Laser alignment of fluoroalumane at 1000 GW/cm²

Treat fluoroalumane (SMILES [F][AlH2]) as a rigid rotor with polarizabilities 4.16, 4.66 and 3.75 Å³ along its principal axes of inertia a, b and c (B3LYP/def2-TZVPPD), in a linearly polarized, nonresonant laser. With no angular momentum about the polarization, a state is a function of the polarization's direction n = (x, y, z) in that frame. In GHz, with L = −i n×∇ on the unit sphere, rounded rotational constants, a coupling of 0.3163 per Å³·GW/cm² and an isotropic shift dropped,

H = 128 L_x² + 14.7 L_y² + 13.2 L_z² − 130x² − 288y².

Ignoring nuclear spin, bound the ground level E, the distance δ to the lowest level that is odd under n → −n, and the alignment ⟨y²⟩. All claims are about this model, not about experiment.

Bounds, including derived ones, are rounded outwards (lower ones down, upper ones up). Percentages come from the printed numbers.

Write X = x², Y = y² and Z = z², so that X + Y + Z = 1. Since ‖(iL_x − w·yz)ψ‖² ≥ 0, L_x² ≥ w(Z − Y) − w²YZ for any real w, and cyclically for the other axes. The choices w = (−0.944, −0.27, 1.7) give

128 L_x² ≥ −120.832(Z − Y) − 114.065408YZ,
14.7 L_y² ≥ −3.969(X − Z) − 1.07163ZX,
13.2 L_z² ≥ 22.44(Y − X) − 38.148XY,

so H ≥ U ≈ −156.41X − 144.73Y − 116.86Z − 114.07YZ − 1.07ZX − 38.15XY. A quadratic on a triangle is lowest at a corner, or at a stationary point of an edge or of the inside. The corners give −156.41, −144.73 and −116.86, and the stationary points −161.01 at (0, 0.622, 0.378), −161.00 at (0.653, 0.347, 0) and −159.90 at (0.305, 0.519, 0.176). Hence E ≥ −161.1, where the potential alone gives −288.

The table shows what each square is worth, with the other w's optimized again. If the w's add to zero, U is the local energy of the exponential of a quadratic form, as in Barta's method. Slack is the distance to the best upper bound below, −150.79928, relative to the zero-point energy 137.

choice | bound | slack
all three free | −161.1 | 7.5%
sum zero: (−0.955, −0.57, 1.525) | −161.1 | 7.5%
without 128 L_x² | −240.4 | 65%
without 14.7 L_y² | −161.1 | 7.5%
without 13.2 L_z² | −166.8 | 12%

Here the third free parameter gains almost nothing over Barta's form.

From above, a constant has energy −418/3, so E ≤ −139.3, too high by 8.4% of the zero-point energy. To converge, keep the spherical harmonics of one parity up to degree J (Ritz's upper bound), and among the rest replace the potential by −288. That lowers H and leaves only degree J + 2 coupled, while higher degrees lie above 13.2(J + 4)(J + 5) − 288.

J (even, odd) | E | odd level | δ | time
0, 1 | [−205, −139] | [−123, −107] | [16, 98] | 10 ms
2, 3 | [−150.83, −150.70] | [−112.188, −112.160] | [38.51, 38.67] | 10 ms
4, 5 | [−150.79954, −150.79928] | [−112.183635, −112.183589] | [38.6156, 38.6160] | 10 ms

This passes the three squares at J = 2. Without the laser δ would be 27.9, so it is now 1.4 of that. E is concave in the coefficient 288 of −y², with slope −⟨y²⟩. It is at least −149.4563 at 285 and −152.1515 at 291, and at most −150.7992 midway. So (−149.4563 + 150.7992)/3 ≤ ⟨y²⟩ ≤ (−150.7992 + 152.1515)/3, and the b axis of fluoroalumane has 0.4476 ≤ ⟨y²⟩ ≤ 0.4508. The last Ritz state has means (0.261, 0.449, 0.29) for (X, Y, Z), uncertified.

Gaps and ratios use the printed bounds unless stated. Intermediate decimals and uncertified values are each rounded from full precision.